Free energy of a spin-3/2 Heisenberg cluster of six sites

Quantum spins a, b, c, d, e, f of size 3/2 have H = ΣJ S·S′ = a·b + a·e + a·f + c·d + d·e + d·f + 2 (a·d + b·c + b·f). With ħ and Boltzmann's constant 1, bound F = −T ln Z at T = 8.

Bounds are rounded outwards (lower ones down, upper ones up), and the gaps between them come from the printed numbers.

There are 4⁶ = 4096 states. With X = S(S + 1) = 15/4, the means mₙ of Hⁿ over them are m₁ = 0, m₂ = ΣJ²XX′/3 = (6×(15/4)² + 3×4×(15/4)²)/3 = 675/8 and, with three triangles, abf, ade and adf, m₃ = (2/3)ΣΠ(JX) − ΣJ³XX′/6 = (2/3)(3×3375/32) − (3375/8)/6 = 1125/8. Exact integer traces give the next ones as 333795/16, 203475/2, 1016531835/128, 17469415425/256.

Adding angular momenta, a·(b + e + f) ≥ −33/4, 2 a·d ≥ −15/2, 2 b·(c + f) ≥ −12 and d·(c + e + f) ≥ −33/4, so H ≥ −36. Parallel spins give the ceiling 27.

Z/4096 is the mean over the spectrum of φ(x) = exp(−(1/8)x), whose derivatives alternate in sign. A Gauss, Radau or Lobatto rule replaces the spectrum by a few weighted nodes with the same first K moments. It fixes none, one or both of those two ends as nodes, and the others are the roots of an orthogonal polynomial. By Hermite's remainder it overestimates Z if it has a node at −36, and otherwise underestimates it.
K = 2: Radau gives (25/409) φ(−36) + (384/409) φ(75/32) ≈ 5.5023 + 0.7004, so F ≥ −81.143.
   Radau gives (216/241) φ(−25/8) + (25/241) φ(27) ≈ 1.3246 + 0.0035, so F ≤ −68.812.
K = 3: Lobatto gives 0.02586 φ(−36) + 0.9056 φ(−800/789) + 0.06849 φ(27) ≈ 2.3278 + 1.0280 + 0.0023, so F ≥ −76.234.
   Gauss, from the roots of 24x² − 40x − 2025, gives 0.545175 φ((10 − 35√10)/12) + 0.45482 φ((10 + 35√10)/12) ≈ 1.55597 + 0.12939, so F ≤ −70.717.
K = 4: Radau, from the roots of 101730x² − 630646x − 7502775, gives 0.007350 φ(−36) + 0.6503 φ(−6.031) + 0.3423 φ(12.23) ≈ 0.662 + 1.382 + 0.074, so F ≥ −72.546.
   Radau, from the roots of 15990x² + 88624x − 988925, gives 0.369272 φ(−11.1095) + 0.60315 φ(5.5670) + 0.02758 φ(27) ≈ 1.4806 + 0.3008 + 0.0009, so F ≤ −71.165.
K = 5: Lobatto, from the roots of x² + 1.562x − 65.88, gives 0.0030681 φ(−36) + 0.46937 φ(−8.935) + 0.50645 φ(7.373) + 0.021113 φ(27) ≈ 0.2762 + 1.4341 + 0.2015 + 0.0007, so F ≥ −71.730.
   Gauss, from the roots of x³ − 4.07901x² − 240.457x + 203.541, gives 0.21167 φ(−14.057) + 0.64766 φ(0.83703) + 0.1407 φ(17.30) ≈ 1.2268 + 0.5833 + 0.0162, so F ≤ −71.360.
K = 6: Radau, from the roots of x³ − 9.6263x² − 206.07x + 612.66, gives 0.0011532 φ(−36) + 0.295323 φ(−11.9368) + 0.6011 φ(2.724) + 0.1024 φ(18.84) ≈ 0.10381 + 1.31313 + 0.42763 + 0.00972, so F ≥ −71.483.
   Radau, from the roots of x³ + 6.7355x² − 180.52x − 465.30, gives 0.13019 φ(−16.136) + 0.5876 φ(−2.436) + 0.2696 φ(11.84) + 0.01265 φ(27) ≈ 0.9785 + 0.7968 + 0.0614 + 0.0004, so F ≤ −71.407.

Twenty traces took 14 s. Gaps are relative to −T ln 4096 − F, which is 4.88 at the last row's midpoint, and K = 11 is skipped.
K | F ≥ | F ≤ | gap
6 | −71.483 | −71.407 | 1.6%
7 | −71.434 | −71.419 | 0.31%
8 | −71.4247 | −71.4220 | 0.055%
9 | −71.42286 | −71.42246 | 0.0082%
10 | −71.422609 | −71.422549 | 0.0012%
12 | −71.42256202 | −71.42256108 | 1.9×10⁻⁵%
For the lower bound at K = 6, the bond-by-bond floor −45 gives −71.527, and the floor −24.00 from a certified diagonalization gives −71.442.

The susceptibility has χT = tr M²e^(−H/T)/Z, with M = ΣSᶻ. The same rules bound that trace, on the spectrum weighted by M², and it is divided by the opposite bound on Z. The mean of M² over all states is ΣX/3 = 15/2, that of M²H is (2/9)ΣJXX′ = 75/2, and higher powers of H give 13925/16, 366075/32, 281175, 659833435/128. With K = 12:
T | F ≥ | F ≤ | χT ≥ | χT ≤
32 | −267.464 | −267.463 | 6.439 | 6.440
16 | −135.626 | −135.625 | 5.577 | 5.578
8 | −71.423 | −71.422 | 4.318 | 4.319
4 | −42.128 | −42.125 | 2.978 | 2.982
2 | −31.05 | −30.57 | 1.70 | 3.31